Ranking 5 shapes of H₅⁴⁺

Shape I: Sites 1–5 are fixed at (0,1,1), (1,0,1), (2,0,0), (3,0,1) and (4,1,1), in units of 2.8/√2.
Shape II: Sites 1–5 are fixed in order around a regular pentagon of side 2.8 about the origin of the xy plane, with 1 on the x axis.
Shape III: Sites 1–5 are fixed at (0,1,1), (1,0,2), (1,2,0), (2,3,1) and (3,2,2), in units of 2.8/√3.
Shape IV: Sites 1–5 are fixed at (0,2,0), (1,1,1), (2,0,0), (2,2,0) and (3,3,1), in units of 2.8/√3.
Shape V: Sites 1–5 are fixed at (0,0,1), (0,1,0), (1,1,1), (1,2,2) and (2,2,1), in units of 2.8/√2.
Each site holds a proton. An electron in ℝ³ has H = −½Δ − Σ Zᵢ/rᵢ in atomic units, Zᵢ being the 5 charges and rᵢ its distances to them. How do I, II, III, IV and V rank by the ground energy E, and by E + U with the nuclear repulsion U?

Bounds are rounded outwards (lower ones down, upper ones up). Differences and the percentage come from the printed bounds.

First, each one's point group, its repulsion, and the upper bound from an atomic orbital exp(−Zᵢrᵢ) on the best site:
I (Cs): U = 4/2.8 + 1/√15.68 + 2/√23.52 + 2/√39.2 + 1/√62.72 is in [2.5392, 2.5393]. Site 3 feels the potential 2/2.8 + 2/4.85 ≈ 1.13, and gives E ≤ −1.61.
II (D₅h): U = 5/2.8 + 5/4.530495 is in [2.8893, 2.8894]. Site 1 feels the potential 2/2.8 + 2/4.53 ≈ 1.16, and gives E ≤ −1.64.
III (Cs): U = 4/2.8 + 4/√(62.72/3) + 2/√(86.24/3) is in [2.6764, 2.6765]. Site 3 feels the potential 2/2.8 + 2/4.57 ≈ 1.15, and gives E ≤ −1.64.
IV (Cs): U = 4/2.8 + 2/√(31.36/3) + 2/√(62.72/3) + 2/√(86.24/3) is in [2.8575, 2.8576]. Site 4 feels the potential 2/2.8 + 2/3.23 ≈ 1.33, and gives E ≤ −1.81.
V (C₂): U = 6/2.8 + 3/√23.52 + 1/5.6 is in [2.9400, 2.9401]. Site 3 feels the potential 4/2.8 ≈ 1.43, and gives E ≤ −1.90.

By Lieb's monotonicity theorem, E can't fall if none of the 10 distances shrinks.
E(II) ≤ E(III): sending II's sites 1–5 to III's 1, 2, 5, 4, 3 stretches R₁₃ from 4.53 to 5.36, R₁₄ from 4.53 to 4.57, R₂₃ from 2.8 to 4.57, R₂₄ from 4.53 to 5.36, R₂₅ from 4.53 to 4.57 and R₃₅ from 4.53 to 4.57.

Write E = −k²/2. Relative to −½Δ + k²/2, each k/rᵢ has the eigenvalue 1/n on the nth shell of Sturmians (hydrogen orbitals with exponent k) about its site. Raising these to 1/(N+1) past shell N can only strengthen the attraction, and dropping them only weaken it, so finite matrices enclose E (Birman–Schwinger). The table has these enclosures, and how many of the 10 pairs they order.
N | I | II | III | IV | V | by E | by E+U | time
2 | [−2.76, −1.04] | [−2.77, −1.13] | [−2.76, −1.06] | [−2.77, −1.17] | [−2.78, −1.19] | 0 | 0 | 0.1 s
4 | [−1.92, −1.49] | [−1.97, −1.70] | [−1.92, −1.57] | [−2.04, −1.76] | [−2.06, −1.78] | 0 | 0 | 0.1 s
6 | [−1.81, −1.68] | [−1.898, −1.842] | [−1.822, −1.747] | [−1.975, −1.924] | [−1.997, −1.947] | 8 | 7 | 0.3 s
8 | [−1.780, −1.741] | [−1.885, −1.860] | [−1.806, −1.775] | [−1.963, −1.941] | [−1.986, −1.964] | 9 | 9 | 1.0 s
11 | [−1.772, −1.756] | [−1.8789, −1.8691] | [−1.799, −1.786] | [−1.9582, −1.9498] | [−1.9806, −1.9720] | 10 | 10 | 7.0 s

With the best bounds above, the differences in E are IV − V in [0.013, 0.031], II − IV in [0.070, 0.090], III − II in [0.070, 0.093] and I − III in [0.014, 0.043]. So V < IV < II < III < I. The widest enclosure is 8.0% of the least difference between V and I, 0.2. Despite a smaller U, IV binds the electron better than II. The differences in E + U are III − I in [0.094, 0.124], IV − III in [0.008, 0.031], V − IV in [0.051, 0.069] and II − V in [0.042, 0.061]. So I < III < IV < V < II. V beats II although its nuclei repel more.